Ground state of a quantum graph with one independent loop and six Dirichlet ends

The wires are AB, AC, AI, BE, CD, DG, EF, GH, GI, HJ, IK, AO, BO, CO, DO, EO, HO of length 1. On each, the Hamiltonian is −d²/dx². At an end marked O, ψ = 0. At the vertices A to K, ψ is continuous and its outgoing slopes add up to zero. Bound the lowest level λ₁.

Bounds are rounded outwards (lower ones down, upper ones up), and the tabulated energies are rounded up. Gaps come from the printed bounds.

The total length is 17, and cutting EF, HJ or IK would isolate a part from O, so rearrangement onto an interval with one free end gives λ₁ ≥ π²/1156 ≥ 0.00853.

The torsion function w solves −w″ = 1. Its vertex values, named after the vertices, obey Σ(own − neighbour's)/ℓ = Σℓ/2, summed over a vertex's wires, of lengths ℓ:

4A − B − C − I = 2
−2A + 6B − 2E = 3
−2A + 6C − 2D = 3
−2C + 6D − 2G = 3
−2B + 6E − 2F = 3
−2E + 2F = 1
−2D + 6G − 2H − 2I = 3
−2G + 6H − 2J = 3
−2A − 2G + 6I − 2K = 3
−2H + 2J = 1
−2I + 2K = 1

So (A, B, C, D, E, F, G, H, I, J, K) = (1660, 1310, 1398, 1565, 1301, 1624, 2328, 1810, 2640, 2133, 2963)/646.

wire | ℓ | w, with x from the first end | maximum | ∫w | ∫w²
AB | 1 | 830/323 − 27x/646 − x²/2 | 2.570 at A | 2.3821 | 5.70
AC | 1 | 830/323 + 61x/646 − x²/2 | 2.574 at x = 61/646 | 2.4502 | 6.02
AI | 1 | 830/323 + 1303x/646 − x²/2 | 4.087 at I | 3.4115 | 11.83
BE | 1 | 655/323 + 157x/323 − x²/2 | 2.146 at x = 157/323 | 2.1042 | 4.43
CD | 1 | 699/323 + 245x/323 − x²/2 | 2.452 at x = 245/323 | 2.3767 | 5.66
DG | 1 | 1565/646 + 543x/323 − x²/2 | 3.604 at G | 3.0965 | 9.71
EF | 1 | 1301/646 + x − x²/2 | 2.514 at F | 2.3473 | 5.53
GH | 1 | 1164/323 − 195x/646 − x²/2 | 3.604 at G | 3.2861 | 10.85
GI | 1 | 1164/323 + 635x/646 − x²/2 | 4.087 at x = 635/646 | 3.9285 | 15.45
HJ | 1 | 905/323 + x − x²/2 | 3.302 at J | 3.1352 | 9.85
IK | 1 | 1320/323 + x − x²/2 | 4.587 at K | 4.4200 | 19.56
AO | 1 | 830/323 − 1337x/646 − x²/2 | 2.570 at A | 1.3682 | 2.42
BO | 1 | 655/323 − 987x/646 − x²/2 | 2.028 at B | 1.0973 | 1.55
CO | 1 | 699/323 − 1075x/646 − x²/2 | 2.164 at C | 1.1654 | 1.75
DO | 1 | 1565/646 − 621x/323 − x²/2 | 2.423 at D | 1.2946 | 2.17
EO | 1 | 1301/646 − 489x/323 − x²/2 | 2.014 at E | 1.0903 | 1.53
HO | 1 | 905/323 − 1487x/646 − x²/2 | 2.802 at H | 1.4843 | 2.86

For a positive function, the least value of −w″/w is a lower bound (Barta), so λ₁ ≥ 1/max w ≥ 0.2180. As a trial state, w gives λ₁ ≤ ∫w/∫w² ≈ 40.438/116.87, at most 0.3461.

Grounding one more vertex (ψ = 0 there) gives a lowest level of at most λ₂. The new torsion function peaks at 73/26 for A, 41/10 for B, 3.846 for C, 3.647 for D, 4.405 for E, 9/2 for F, 2.372 for G, 3.718 for H, 2.301 for I, 4.176 for J and 2.787 for K. With I grounded it has A = 670/547, B = 815/547, C = 771/547, D = 1645/1094, E = 1909/1094, F = 1228/547, G = 876/547, H = 985/547, J = 2517/1094, K = 1/2 and peaks at J, so Barta gives λ₂ ≥ 0.434.

With more digits, the energy of w is 40.43834/116.8658 ≈ 0.346024, and its variance is 17/116.8658 − 0.346024² ≈ 0.02573. Temple's bound is 0.346024 − 0.02573/(0.434 − 0.346024), so λ₁ ≥ 0.0535, no better than Barta's 0.2180. Each further step solves −v″ = w and replaces w by v. The table gives its energy and variance, and Temple's bound both with λ₂ ≥ 0.434 and with λ₂ ≥ 0.662, which an exact count of levels proves.

step | upper | variance | lower, with 0.434 | with 0.662 | smaller gap/upper | time so far
1 | 0.34603 | 0.02573 | 0.0535 | 0.2645 | 24% | 1 ms
2 | 0.3300 | 0.00141 | 0.3164 | 0.3257 | 1.3% | 3 ms
3 | 0.3273668 | 0.00026 | 0.32492 | 0.32658 | 0.24% | 5 ms
4 | 0.32683 | 5.7×10⁻⁵ | 0.32629 | 0.32665 | 0.055% | 8 ms